Three strictly correlated electrons in a dot of 13 squares

In the continuous plane, the density ρ is constant on unit squares, listed with their lowest corners: A (2,0) 0.4, B (3,0) 0.8, C (0,1) 0.1, D (1,1) 0.2, E (2,1) 0.3, F (3,1) 0.3, G (1,2) 0.1, H (2,2) 0.2, J (3,2) 0.2, K (1,3) 0.1, L (2,3) 0.1, M (0,4) 0.1, P (1,4) 0.1. Pairs at distance d repel with w = 1/√(d² + 1). V is the least mean repulsion of any plan, a joint distribution of the 3 positions with density ρ.

Bounds on V are rounded outwards (lower ones down, upper ones up), and the constant κ is rounded up. Gaps come from the printed numbers.

With ∫rρ = (7.9, 4.8) and ∫r²ρ = 35.80, the mean d² of a pair is at most (35.80 − 85.45/3) ≈ 7.32, which would need a fixed centre of mass. As w is falling and convex in d², V ≥ 1.040.

A plan on cell centres becomes a continuous one, with the same distances, when all particles slide together across their cells. This one gives V ≤ 1.305:
probability | cells | d² | repulsion, rounded
0.2 | ABH | 1, 4, 5 | 0.707 + 0.447 + 0.408 = 1.562
0.1 | AFG | 2, 5, 5 | 0.577 + 0.408 + 0.408 = 1.393
0.1 | AFK | 2, 10, 8 | 0.577 + 0.302 + 0.333 = 1.212
0.1 | BCF | 10, 1, 9 | 0.302 + 0.707 + 0.316 = 1.325
0.2 | BDJ | 5, 4, 5 | 0.408 + 0.447 + 0.408 = 1.263
0.1 | BEL | 2, 10, 4 | 0.577 + 0.302 + 0.447 = 1.326
0.1 | BEM | 2, 25, 13 | 0.577 + 0.196 + 0.267 = 1.040
0.1 | BEP | 2, 20, 10 | 0.577 + 0.218 + 0.302 = 1.097

For a lower bound, take any plan and round each coordinate up or down at random, independently and without bias, to a mesh of spacing h. That adds a variance of h²/6 on average, so if w″ ≤ κ the repulsion rises by at most κh²/6 for each pair and axis, or κh² in all. Here w″ peaks at d² = 1.5, and κ = 0.203 suffices. Whatever the plan, each cell's weight goes equally to its corners, giving node occupations m. So for any potential u on the nodes, the rounded plan costs at least the mesh bound, Σmu + min(repulsion − Σu), minimized over all their configurations. For h = 1, with an optimal u rounded:
y = 0, x = 2, 3, 4: m = 0.1, 0.3, 0.2; u = 0.488, 0.598, 0.452
y = 1, x = 0, 1, 2, 3, 4: m = 0.025, 0.075, 0.225, 0.45, 0.275; u = 0.192, 0.389, 0.685, 0.888, 0.628
y = 2, x = 0, 1, 2, 3, 4: m = 0.025, 0.1, 0.2, 0.25, 0.125; u = 0.187, 0.385, 0.636, 0.733, 0.517
y = 3, x = 1, 2, 3, 4: m = 0.05, 0.125, 0.125, 0.05; u = 0.28, 0.401, 0.439, 0.333
y = 4, x = 0, 1, 2, 3: m = 0.025, 0.075, 0.075, 0.025; u = 0.067, 0.153, 0.206, 0.225
y = 5, x = 0, 1, 2: m = 0.025, 0.05, 0.025; u = 0, 0.054, 0.083
Rounded down, Σmu is 1.6719 and the minimum is −0.4890, with particles at (2, 0), (3, 1) and (3, 3).

Finer meshes, with upper bounds from sliding plans across cells of side h (the best of which stands for V in gap/V), give
h | nodes | mesh bound | κh², rounded up | V ≥ | V ≤ | gap/V | time
1 | 24 | 1.182 | 0.203 | 0.979 | 1.305 | 26% | 0.02 s
1/2 | 73 | 1.217 | 0.051 | 1.166 | 1.253 | 7.0% | 0.08 s
1/3 | 148 | 1.226 | 0.023 | 1.203 | 1.242 | 3.2% | 0.4 s
1/4 | 249 | 1.2294 | 0.0127 | 1.2167 | 1.2385 | 1.8% | 2 s
1/6 | 529 | 1.2317 | 0.0057 | 1.2260 | 1.2358 | 0.79% | 15 s

Averages over the finest plan (uncertified):
one electron in | the others' centre | nearest neighbour
A, around (2.5, 0.5) | (2.9, 1.9) | 1.5
B, around (3.5, 0.5) | (2.2, 2.2) | 1.6
C, around (0.5, 1.5) | (3.2, 1.3) | 2.6
D, around (1.5, 1.5) | (3.4, 1.4) | 2.0
E, around (2.5, 1.5) | (2.5, 2.2) | 1.5
F, around (3.5, 1.5) | (2.2, 1.4) | 1.5
G, around (1.5, 2.5) | (3.3, 0.8) | 2.2
H, around (2.5, 2.5) | (2.9, 0.7) | 2.0
J, around (3.5, 2.5) | (2.3, 1.0) | 1.9
K, around (1.5, 3.5) | (3.1, 0.8) | 2.8
L, around (2.5, 3.5) | (3.0, 0.8) | 2.6
M, around (0.5, 4.5) | (2.9, 1.1) | 3.5
P, around (1.5, 4.5) | (3.0, 1.0) | 3.2